Entropy of the five-colouring problem on a two-dimensional net with coordination 3, 5 and 6

The infinite net has sites A, B and C in each cell (x,y). The bonds are A–A(0,1), A–B, A–C, A–C(−1,0), B–C, B–C(−1,0), C–C(0,1) and their translates, where a bare letter means cell 0. Each site has one of the colours a, b, c, d, e, and δᵢⱼ is 1 for equal colours and 0 otherwise. The Boltzmann weight has a factor (1 − δᵢⱼ) for each bond. Z sums these weights on a box of N sites with free boundaries. Bound p = lim (ln Z)/N, the entropy per site.

Bounds are rounded outwards (lower ones down, upper ones up). Gaps and percentages come from the printed numbers.

Label sublattices by y mod 2, and give the states a, b, c, d, e independent probabilities (1/2, 0, 1/2, 0, 0) on A₀; (0, 0, 0, 1/2, 1/2) on A₁; (0, 1/2, 0, 1/2, 0) on B₀; (1/2, 1/2, 0, 0, 0) on B₁; (0, 0, 0, 0, 1) on C₀; (0, 0, 1, 0, 0) on C₁, which breaks no exclusion. No state has an entropy above p, so p ≥ 0.4620.

Order the sites by y, then x, then letter, and write the weight as a product of one factor W per site, which depends on that site and on a few earlier ones, its shield. Summing over the last site turns its W into a number R(shield), and so on backwards, so each site multiplies Z by between min R and max R. Moving a positive factor from some sites in one W to their translates in another leaves p unchanged, and can make R more even. Each site is numbered 0, and its shield 1, 2, … is the first k of its list, but always includes those before the semicolon, with which it interacts.
A: C(−1,0), A(0,−1); C(0,−1), A(1,−1), C(1,−1), A(−1,0), A(2,−1), C(−2,0)
B: A, C(−1,0); C(0,−1), A(1,−1), C(1,−1), A(2,−1), C(2,−1), A(−1,0)
C: B, A, C(0,−1); A(1,−1), C(1,−1), A(2,−1), C(−1,0), C(2,−1)
Shield states are listed up to permuting the colours. States that break an exclusion within the shield cannot occur, and are left out.

With nothing moved, only the sites that interact with site 0 matter.
A: W = (1 − δ₀₁)(1 − δ₀₂), so R(aa) = 4, R(ab) = 3.
B: With the exclusion already obeyed on 1–2, W = (1 − δ₀₁)(1 − δ₀₂), and R = 3 always.
C: With the exclusion already obeyed on 1–2, W = (1 − δ₀₁)(1 − δ₀₂)(1 − δ₀₃), so R(aba) = R(abb) = 3, R(abc) = 2.
Hence 3 × 3 × 2 ≤ e^(3p) ≤ 4 × 3 × 3, and 0.963 ≤ p ≤ 1.195.

At k = 3, move factors from 1,3 of B to 0,3 of A; 2,3 of C to 0,3 of A and 1,3 of C to 0,3 of B.
A: With the exclusion already obeyed on 2–3, W = (1 − δ₀₁)(1 − δ₀₂) · (5/6)^δ₀₃ · (3/2)^δ₀₃, so R(aab) = 5/4 + 3 = 17/4, R(aba) = 3, R(abc) = 5/4 + 2 = 13/4.
B: With the exclusion already obeyed on 1–2, W = (1 − δ₀₁)(1 − δ₀₂) · (6/5)^δ₁₃ · (3/2)^δ₀₃, so R(aba) = 3×6/5 = 18/5, R(abb) = 3, R(abc) = 3/2 + 2 = 7/2.
C: With the exclusion already obeyed on 1–2, W = (1 − δ₀₁)(1 − δ₀₂)(1 − δ₀₃) · (2/3)^(δ₁₃ + δ₂₃), and R = 3×2/3 = 2 always.
Hence 3 × 3 × 2 ≤ e^(3p) ≤ 17/4 × 18/5 × 2, and 0.963 ≤ p ≤ 1.141.

At k = 4, move factors from 1,2 of A to 0,4 of C; 1,3 of B to 0,3 of A; 2,3 of C to 0,3 of A; 2,4 of C to 0,4 of A; 1,3 of C to 0,3 of B and 1,4 of C to 0,4 of B.
A: With the exclusion already obeyed on 2–3 and 3–4, W = (1 − δ₀₁)(1 − δ₀₂) · (3/4)^δ₁₂ · (7/8)^δ₀₃ · (7/5)^δ₀₃ · (9/10)^δ₀₄, so R(aaba) = 147/160 + 3×3/4 = 507/160, R(aabc) = 147/160 + 27/40 + 2×3/4 = 99/32, R(abab) = 3, R(abac) = 9/10 + 2 = 29/10, R(abca) = R(abcb) = 49/40 + 2 = 129/40, R(abcd) = 49/40 + 9/10 + 1 = 25/8.
B: With the exclusion already obeyed on 1–2 and 3–4, W = (1 − δ₀₁)(1 − δ₀₂) · (8/7)^δ₁₃ · (7/5)^δ₀₃ · (9/10)^δ₀₄, so R(abab) = 3×8/7 = 24/7, R(abac) = 36/35 + 2×8/7 = 116/35, R(abba) = 3, R(abbc) = 9/10 + 2 = 29/10, R(abca) = R(abcb) = 7/5 + 2 = 17/5, R(abcd) = 7/5 + 9/10 + 1 = 33/10.
C: With the exclusion already obeyed on 1–2 and 3–4, W = (1 − δ₀₁)(1 − δ₀₂)(1 − δ₀₃) · (4/3)^δ₀₄ · (5/7)^(δ₁₃ + δ₂₃) · (10/9)^(δ₁₄ + δ₂₄), so R(abca) = R(abcb) = 2×10/9 = 20/9, R(abcd) = 4/3 + 1 = 7/3, and otherwise R = 50/21.
Hence 29/10 × 29/10 × 20/9 ≤ e^(3p) ≤ 129/40 × 24/7 × 50/21, and 0.975 ≤ p ≤ 1.091.

At k = 5, move factors from 1,2 of A to 0,4 of C; 1,3 of A to 0,5 of C; 1,3 of B to 0,3 of A; 2,3 of B to 0,5 of C; 2,3 of C to 0,3 of A and 1,3 of C to 0,3 of B.
A: With the exclusion already obeyed on 2–3, 3–4 and 4–5, W = (1 − δ₀₁)(1 − δ₀₂) · (10/13)^δ₁₂ · (12/11)^δ₁₃ · (7/8)^δ₀₃ · (10/7)^δ₀₃, so R(aabab) = R(aabac) = R(aabca) = R(aabcb) = R(aabcd) = 25/26 + 3×10/13 = 85/26, R(ababa) = R(ababc) = R(abaca) = R(abacb) = R(abacd) = 3×12/11 = 36/11, and otherwise R = 13/4.
B: With the exclusion already obeyed on 1–2, 3–4 and 4–5, W = (1 − δ₀₁)(1 − δ₀₂) · (8/7)^(δ₁₃ + δ₂₃) · (10/7)^δ₀₃, and R = 3×8/7 = 24/7 always.
C: With the exclusion already obeyed on 1–2, 3–4 and 4–5, W = (1 − δ₀₁)(1 − δ₀₂)(1 − δ₀₃) · (13/10)^δ₀₄ · (11/12)^δ₀₅ · (7/8)^δ₀₅ · (7/10)^(δ₁₃ + δ₂₃), so R(ababa) = R(abbab) = 2.100, R(ababc) = R(abbac) = 1.961, R(abacd) = R(abbcd) = 2.171, R(abcab) = R(abcac) = R(abcba) = R(abcbc) = 2.000, R(abcad) = R(abcbd) = 0.802 + 1 = 1.802, R(abcda) = R(abcdb) = R(abcdc) = 2.300, R(abcde) = 2.102, and otherwise R = 2.310.
Hence, rounding outwards, 13/4 × 24/7 × 1.802 ≤ e^(3p) ≤ 36/11 × 24/7 × 2.310, and 0.999 ≤ p ≤ 1.086.

Next, arbitrary moved factors are optimized for each side separately, the lower one by a local search. The upper bound is then the Markov entropy decomposition, which replaces the entropy per site by that of a site given its shield. Gaps are relative to Δ ≈ 1.06, the midpoint of the best bounds.
k | shield states | p ≥ | p ≤ | gap/Δ | time
2 | 6 | 0.963 | 1.195 | 22% | 0.04 s
3 | 9 | 0.963 | 1.134 | 16% | 0.04 s
4 | 21 | 1.008 | 1.084 | 7.2% | 0.06 s
5 | 60 | 1.037 | 1.084 | 4.4% | 0.07 s
6 | 198 | 1.040 | 1.073 | 3.1% | 0.09 s
7 | 648 | 1.046 | 1.066 | 1.9% | 0.2 s
8 | 2,468 | 1.053 | 1.065 | 1.1% | 2 s

Adding A(1,−1) for A, A(1,−1) for B and A(1,−1) for C at k = 4 divides the gap by 2.3, while adding C(0,−1) for A and C(0,−1) for B at k = 3 removes 26% of it. The Bethe approximation, 1.0888, lies 2.2% of Δ above the best upper bound. At k = 6, the upper bound is 1.195 with nothing moved, no better with one-site factors, 1.076 with pairs, 1.075 with triples and 1.073 with four-site factors, as with all factors.